An electron in a layer with image forces and an electric field: Temple and Lehmann bounds

In effective atomic units, H = −½ d²/dz² − 0.25/z + 5z acts in the 1D continuum region 0 < z < 1, with ψ = 0 on both walls. The 1/z term is the attraction to an image charge. The electric force is 5, towards the left wall. Enclose E, the lowest level.

Bounds, including intermediate ones, are rounded outwards (lower ones down, upper ones up). Gaps and percentages come from the printed numbers.

If E < ρ ≤ E₂, the second level, then (H − E)(H − ρ) ≥ 0. That gives Temple's E ≥ ⟨H⟩ − variance/(ρ − ⟨H⟩) whenever ⟨H⟩ < ρ. The term 5z is at least 0. Removing the wall at z = 1 lowers every level, to the Coulomb level n = 2, so E₂ ≥ −0.25²/(2·2²) ≥ −0.007813. A share 0.04 of the kinetic energy holds −0.25/z above its level n = 1, −0.03125/0.04. The other 0.96 sees the empty cavity, whose second level exceeds 19.73, so E₂ ≥ 0.96·19.73 − 0.03125/0.04 ≥ 18.15. The tangent 0.25/z ≤ (3/32)/z² + 1/6 turns the empty cavity's Bessel order 1/2 into 1/4. That function's second positive zero exceeds 5.906, so E₂ ≥ 5.906²/2 − 1/6 ≥ 17.27. Rounding down, take ρ = 18.

Put z = x and write ψ = f(x). On 0 < x < 1,
  Hf = [−2x f″ − (1 − 20x²)f]/(4x).
The measure is dx, and f needs f(0) = 0 and f(1) = 0. The first three basis functions are
  f₁ = x − x²,  Hf₁ = 3/4 + (1/4)x + 5x² − 5x³
  f₂ = x² − x³,  Hf₂ = −1 + (11/4)x + (1/4)x² + 5x³ − 5x⁴
  f₃ = x³ − x⁴,  Hf₃ = −3x + (23/4)x² + (1/4)x³ + 5x⁴ − 5x⁵
i, j | ⟨fᵢ, fⱼ⟩ | ⟨fᵢ, Hfⱼ⟩ | ⟨Hfᵢ, Hfⱼ⟩
1, 1 | 1/30 | 11/48 | 197/112
1, 2 | 1/60 | 103/840 | 517/448
2, 2 | 1/105 | 31/336 | 15481/10080
1, 3 | 1/105 | 127/1680 | 9811/10080
2, 3 | 1/168 | 17/252 | 28853/20160
3, 3 | 1/252 | 557/10080 | 5815/3696

Alone, f₁ has ⟨H⟩ = 55/8 ≈ 6.875 and variance 5.5022. Subtracting 5.5022/11.125 ≈ 0.495 gives E ≥ 6.380.
The 2×2 secular equation 112ε² − 3304ε + 17239 = 0 has roots 6.7724 and 22.728 (rounded up), so E ≤ 6.7724. Lehmann's vector, which maximizes the Temple bound, is near
  f = 3f₁ − f₂ = 3x − 4x² + x³,
  Hf = 13/4 − 2x + (59/4)x² − 20x³ + 5x⁴,
with ⟨H⟩ = 149/22 ≈ 6.7727 and variance 3.967. Subtracting 3.967/11.23 ≈ 0.3533 gives E ≥ 6.419.
The 3×3 secular equation 192ε³ − 15720ε² + 325232ε − 1535419 = 0 has roots 6.7307, 22.622 and 52.523 (rounded up), so E ≤ 6.7307. Lehmann's vector is near
  f = 5f₁ + 3f₂ − 4f₃ = 5x − 2x² − 7x³ + 4x⁴,
  Hf = 3/4 + (43/2)x + (11/4)x² − 11x³ − 35x⁴ + 20x⁵,
with ⟨H⟩ = 2041/302 ≈ 6.75828 and variance 0.5409. Subtracting 0.5409/11.24 ≈ 0.04812 gives E ≥ 6.7101.

More polynomials close the gap, which is given relative to Δ = E₂ − E ≈ 14.8:
functions | Ritz upper | Temple with Ritz's vector | Lehmann lower | gap/Δ | seconds
1 | 6.88 | 6.38 | 6.38 | 0.034 | 0.001
2 | 6.78 | 6.41 | 6.43 | 0.024 | 0.002
3 | 6.731 | 6.665 | 6.710 | 0.0014 | 0.003
4 | 6.72601 | 6.72559 | 6.72581 | 1.4e-5 | 0.004
6 | 6.7260009 | 6.7259935 | 6.7259977 | 2.2e-7 | 0.007
8 | 6.7260007322 | 6.7260007187 | 6.7260007273 | 3.3e-10 | 0.01

The lower bound that each floor gives, with three functions (the last is min Hψ/ψ for a polynomial with one node):
floor | ρ | Lehmann
free atom | −0.007813 | no bound
shared kinetic energy | 18.15 | 6.7111
inverse-square tangent | 17.27 | 6.7069
local energy | 21.4 | 6.7248
At ρ = 18, raising the lower bound from 6.710 to 6.7260007273 closes 76% of the 3-function gap.

The lowest level of H + gz is concave in g, with slope ⟨z⟩. Local-energy bounds put it above 6.773023 at g = 0.1, above 6.678934 at g = −0.1 and below 6.726001 at g = 0. The two chords give 0.47022 ≤ ⟨z⟩ ≤ 0.47067.